A particle in a polyomino of 14 squares with one partition

· · A B ·
· C D E F
· G H I J
K L M N ·

A to N are unit squares. A wall of zero thickness stands between A and B. Bound the lowest eigenvalue λ of the continuum −∇² in the lettered region, with ψ = 0 on its walls. Is the five-point finite-difference eigenvalue a bound here?

Bounds are rounded outwards (lower ones down, upper ones up). Gaps and percentages come from the printed bounds.

Enlarging the region lowers λ, so the enclosing 5×4 box gives λ ≥ π²(1/25 + 1/16) ≥ 1.011. Rounding it into a disc of the same area 14 also lowers it (Faber–Krahn), so λ ≥ 2.4048²π/14 ≥ 1.297. Along a wall-to-wall chord of length ℓ, the kinetic energy is at least π²/ℓ² per unit probability. Summed over the axis-parallel chords through a point, 1/ℓ² is 1/16 + 1/16 = 1/8 in D, E, H, I, M and N; 1/16 + 1/9 = 25/144 in C, G and L; 1/16 + 1/4 = 5/16 in F and J; 1/16 + 1 = 17/16 in A, B and K. So λ ≥ π²/8 ≥ 1.233.

The inscribed 3×3 rectangle CDEGHILMN gives λ ≤ 2π²/9 ≤ 2.194. A better trial state mixes the normalized ground states of two rectangles, each extended by zero: u₁ on CDEGHILMN (3×3, level 2.194) and u₂ on CDEFGHIJ (4×2, level 3.085). Where they overlap, (∫uᵢuⱼ, ∫∇uᵢ·∇uⱼ) is (0.722, 1.24) for u₁u₂. These are rounded to the safe side, and ψ = 10u₁ + 3u₂ has ∫ψ² ≥ 152.32 and ∫|∇ψ|² ≤ 321.565, so λ ≤ 2.112.

Hersch's method gives each shared edge its own number p, and adds p∫ψ² over that edge to the energy on one side and −p∫ψ² on the other, which changes nothing in total. Each square then separates into intervals with these Robin coefficients at their ends (∞ at walls), and λ is at least the lowest square's level. The table gives each interval's two coefficients and its ground state, with rounded constants and coordinates measured within the square, and adds up the exact levels, each rounded down.

square | x ends: ground state | y ends: ground state | level ≥
A | (∞, ∞): sin(πx) | (−2.87, ∞): sinh(2.85(1−y)) | 9.869 − 8.128 = 1.741
B | (∞, ∞): sin(πx) | (−2.87, ∞): sinh(2.85(1−y)) | 9.869 − 8.128 = 1.741
C | (∞, −0.98): sin(0.244x) | (−0.38, ∞): sin(1.28(1−y)) | 0.059 + 1.645 = 1.704
D | (0.98, 0.11): cos(0.930x − 0.81) | (−0.34, 2.87): sin(0.906(1−y) + 0.31) | 0.864 + 0.820 = 1.684
E | (−0.11, 1.11): cos(0.807x + 0.14) | (−0.22, 2.87): sin(1.02(1−y) + 0.34) | 0.650 + 1.034 = 1.684
F | (−1.11, ∞): sinh(0.581(1−x)) | (−0.2, ∞): sin(1.43(1−y)) | −0.338 + 2.050 = 1.712
G | (∞, −0.67): sin(0.963x) | (0.45, 0.38): cos(0.880y − 0.47) | 0.927 + 0.774 = 1.701
H | (0.67, 0.2): cos(0.877x − 0.65) | (0.68, 0.34): cos(0.958y − 0.62) | 0.768 + 0.918 = 1.686
I | (−0.2, 1.36): sin(0.795(1−x) + 0.53) | (1.09, 0.22): cos(1.03y − 0.82) | 0.632 + 1.053 = 1.685
J | (−1.36, ∞): sinh(1.08(1−x)) | (∞, 0.2): sin(1.69y) | −1.161 + 2.851 = 1.690
K | (∞, −2.87): sinh(2.85x) | (∞, ∞): sin(πy) | −8.128 + 9.869 = 1.741
L | (2.87, −0.64): sin(0.473x + 0.16) | (∞, −0.45): sin(1.22y) | 0.224 + 1.479 = 1.703
M | (0.64, 0.24): cos(0.888x − 0.62) | (∞, −0.68): sin(0.949y) | 0.788 + 0.900 = 1.688
N | (−0.24, ∞): sin(1.40(1−x)) | (∞, −1.09): sinh(0.524y) | 1.963 − 0.275 = 1.688

Hence λ ≥ 1.684, set by D and E. Subdividing tightens this. Each row below uses the optimal p on its grid for the lower bound, and Rayleigh–Ritz with piecewise biquadratic functions for the upper one. Graded parts grow as 1:3:5:… from both ends.

parts per side | numbers p | functions | lower | upper | gap/upper | time
1 | 18 | 37 | 1.689 | 1.828 | 7.6% | 10 ms
2 equal | 92 | 185 | 1.717 | 1.809 | 5.1% | 20 ms
4 equal | 408 | 817 | 1.751 | 1.800 | 2.7% | 50 ms
8 equal | 1712 | 3425 | 1.770 | 1.795 | 1.4% | 0.2 s
8 graded | 1712 | 3425 | 1.781 | 1.792 | 0.61% | 0.2 s
16 graded | 7008 | 14017 | 1.7877 | 1.7910 | 0.18% | 0.8 s

The certificate's 1.684 closes 78% of the gap between Faber–Krahn's 1.297 and the upper bound 1.7910.

On a box, the five-point Laplacian always underestimates λ. On this region it gives, in floating point:

spacing | inner points | eigenvalue | verdict
1/2 | 37 | 1.8750 | too high
1/3 | 97 | 1.8542 | too high
1/4 | 185 | 1.8399 | too high
1/6 | 445 | 1.8238 | too high
1/8 | 817 | 1.8153 | too high
1/12 | 1897 | 1.8068 | too high
1/16 | 3425 | 1.8025 | too high
1/24 | 7825 | 1.7983 | too high

So it is not a lower bound here.